²⁷Al in the d5/2–s1/2–d3/2 shell model with a Gaussian force, spin 5/2

²⁷Al is modelled as five protons and six neutrons outside an inert ¹⁶O core, in the finite basis of the orbits 0d5/2, 1s1/2 and 0d3/2 at ε = 0, 0.9 and 5.1 MeV. They interact only through the force v exp(−r₁₂²/b²), for oscillator orbitals of length b, with v = −36, −24, 0 and 0 MeV in triplet-even, singlet-even, triplet-odd and singlet-odd states. Bound E, the lowest of the 12,878 levels with spin I = 5/2.

Bounds are rounded outwards (lower ones down, upper ones up). Gaps come from the printed numbers.

Diagonal elements of the interaction V, in MeV:
d5/2–d5/2, J = 0…5: −1.98, −1.74, −0.71, −1.44, −0.38, −2.82
d5/2–s1/2, J = 2, 3: −1.11, −2.78 (T = 0) and −1.11, 0 (T = 1)
d5/2–d3/2, J = 1…4: −3.80, −2.22, −1.25, −2.82 (T = 0) and 0, −0.36, 0, −1.51 (T = 1)
s1/2–s1/2, J = 0, 1: −1.95, −2.93
s1/2–d3/2, J = 1, 2: −2.78, −1.67 (T = 0) and 0, −0.74 (T = 1)
d3/2–d3/2, J = 0…3: −1.32, −1.64, −0.42, −2.36
Between J = 0 pairs in d5/2, s1/2, d3/2, V ≈ [−1.98, −0.64, −1.62; −0.64, −1.95, −0.52; −1.62, −0.52, −1.32].

Average over all determinants of protons (d5/2)⁵, neutrons (d5/2)⁶. Pair counts times means of the unrounded V, isospin 0 then 1, are 17.5·(−2.207) + 37.5·(−0.595) for d5/2–d5/2. With Σε = 0, this centroid, taken without regard to spin, is −60.94.

H is the sum over 55 pairs of V + (ε₁ + ε₂)/10, whose lowest eigenvalues, with their (J, T), are at least −5.199 (1, 0), −3.685 (3, 0), −3.388 (0, 1) and −3.383 (2, 0). So E ≥ 55·(−5.199) ≥ −285.95. By Sasaki's bound one pair state holds at most (11 − 1)/2 = 5 pairs, so filling the multiplets gives E ≥ 15·(−5.199) + 35·(−3.685) + 5·(−3.388) ≥ −223.90.

Minimizing ⟨H⟩ over two-body density matrices that obey necessary conditions gives a lower bound. Coupled to good angular momentum, the matrix has 63 entries, with ⟨I²⟩ = 35/4 (which fixes the spin only on average) and ⟨T²⟩ ≥ 3/4. D, Q and G require ⟨O†O⟩ ≥ 0 for O = aa, a†a† and a†a, and T1 and T2 require ⟨O†O + OO†⟩ ≥ 0 for a†a†a† and a†a†a, in blocks labelled by the rank and isospin of O. Where a row's optimum clearly violates a block not yet imposed, one is named.
conditions | blocks, largest size | E ≥ | gap | violated eigenvalue | time
D | 10, 5 | −166.72 | 1281% | G(1, 0): −9.0 | 40 ms
DQ | 20, 5 | −164.55 | 1253% | G(2, 0): −2.6 | 60 ms
DG | 22, 8 | −76.98 | 109% | Q(3, 0): −0.12 | 90 ms
DQG | 32, 8 | −76.37 | 101% | T2(5/2, 1/2): −0.22 | 0.1 s
+T1 | 45, 22 | −74.19 | 73% | T2(5/2, 1/2): −0.12 | 0.3 s
+T2 | 60, 66 | −72.30 | 48% | – | 2 s
From above, diagonalization (64,299 states, 15 s) gives −68.60. So −72.30 ≤ E ≤ −68.60 MeV, with the lower bound from the +T2 row, whose own certificate isn't printed. Gaps to that upper bound are shares of 7.66 MeV, the trial state's gain below the centroid.

In the trial state, the DQG certificate's squares make up its gap of 7.77 MeV (G 77%, Q 12%, D 11%). Of its 12 G blocks, these matter most. Listed, from unrounded values, are the lowest eigenvalue at the DQ optimum, the MeV lost if the block is dropped, its squares' value in the trial state, and the main transitions in its leading square.
block | eigenvalue | loss | value | transitions
(1, 0) | −2.36 | 12 | 0.39 | 59% d3/2→d5/2, 16% s1/2→s1/2, 13% d3/2→d3/2
(1, 1) | −1.22 | 11 | 1.70 | 48% d3/2→d5/2, 21% d5/2→d5/2, 14% s1/2→s1/2
(2, 1) | −0.69 | 3.6 | 0.98 | 28% d3/2→d5/2, 24% d3/2→s1/2, 21% s1/2→d5/2
(3, 1) | −0.54 | 1.3 | 1.08 | 27% d5/2→d5/2, 26% d5/2→s1/2, 24% d3/2→d5/2
(3, 0) | −1.21 | 1.2 | 0.92 | 47% d3/2→d5/2, 24% d5/2→s1/2, 13% d3/2→d3/2
(2, 0) | −2.61 | 1.2 | 0.68 | 47% d3/2→d5/2, 30% d3/2→s1/2, 10% d5/2→d5/2
(0, 1) | −1.15 | 0.075 | 0.18 | 45% d5/2→d5/2, 34% s1/2→s1/2, 21% d3/2→d3/2

The orbits' occupations (uncertified), and the number of pairs in the fullest J = 0 isotriplet:
optimum | d5/2 | s1/2 | d3/2 | pairs
DQ | 5.50 | 2.10 | 3.40 | 13.07
DQG | 6.52 | 2.58 | 1.90 | 2.01
+T1 | 7.14 | 2.50 | 1.36 | 2.13
+T2 | 7.09 | 2.78 | 1.14 | 2.25
diagonalization | 7.25 | 2.86 | 0.89 | 2.21

With ⟨H⟩ ≤ −68.6 added, the last rung proves that the lowest state has, on average, 5.13 to 9.96 nucleons in d5/2, 0.34 to 3.97 in s1/2 and 0.06 to 2.86 in d3/2. So d5/2 holds at least 1.04 fewer than the 11 of simple filling.